Weighted Anderson clusters for the spin-2 Heisenberg chain

Each site n ∈ ℤ has a spin Sₙ of length 2 (ħ = 1), and

H = Σₙ Sₙ·Sₙ₊₁.

Bound the ground-state energy per site, e, by sharing each coupling among its copies in a finite cluster, equally and then optimally.

Gaps and percentage ranges come from the printed, rounded bounds, and the ranges are rounded outwards (lower ends down, upper ends up). A tiny safety margin can put a bound just below a level that is a round number.

If the translates of K add up to H, then e is at least K's lowest level. All bounds are verified and rounded outwards. On S₁…S₄, equal shares give

K = (1/3) (S₁·S₂ + S₂·S₃ + S₃·S₄).

The lowest sectors of K begin at −5.074 for total spin 0 (5 multiplets), −4.916 for 1 (12), −4.563 for 2 (16) and −3.954 for 3 (17). So e ≥ −5.074.

The lowest multiplet has ⟨S₁·S₂⟩ = −5.38, ⟨S₂·S₃⟩ = −4.46 and ⟨S₃·S₄⟩ = −5.38. To first order, moving part of a positive coupling to a copy with a higher mean raises the level. Optimizing and rounding gives

K = 0.25 S₁·S₂ + 0.5 S₂·S₃ + 0.25 S₃·S₄.

The lowest sectors of K begin at −5.00000 for total spin 0, −4.894 for 1, −4.661 for 2 and −4.249 for 3. So e ≥ −5.00001. This cluster's −5 in the table below was confirmed in exact arithmetic.

Matrix-product states of bond dimension χ give e ≤ −4.596 (χ = 2), −4.715 (χ = 4), −4.752 (χ = 8), −4.757 (χ = 16) and −4.760 (χ = 32 to 48). The table has each cluster's lower bound with equal shares, that level's total spin, and the bound with optimized shares. A gap is the distance to −4.760 as a fraction of |e| ≈ 4.760.

cluster | states | equal shares | total spin | gap | optimized | gap | time
S₁S₂ | 25 | −6 | 0 | 26% | −6 | 26% | 0.01 s
S₁S₂S₃ | 125 | −5 | 2 | 5.0% | −5 | 5.0% | 0.01 s
S₁…S₄ | 625 | −5.074 | 0 | 6.6% | −5 | 5.0% | 0.05 s
S₁…S₅ | 3125 | −4.901 | 2 | 3.0% | −4.861 | 2.1% | 0.08 s
S₁…S₆ | 15625 | −4.929 | 0 | 3.6% | −4.861 | 2.1% | 0.7 s

So −4.861 ≤ e ≤ −4.760. The lower bound comes from the row S₁…S₆, whose shares are listed below.

On S₁…S₆, the rounded shares below, listed from left to right, prove e ≥ −4.861. At the optimum, some state of the lowest level gives all copies of a term one mean. The means are uncertified.

term | copies' means at equal shares | new shares | common mean at the optimum | trial state
Sₙ·Sₙ₊₁ | −5.28, −4.57, −4.95, −4.57, −5.28 | 0.09, 0.25, 0.33, 0.25, 0.08 | −4.861 | −4.761

The classical energy is −4, so fluctuations deepen it by 19.0 to 21.6%. Linear spin-wave theory gives −4.7268, above [−4.861, −4.760].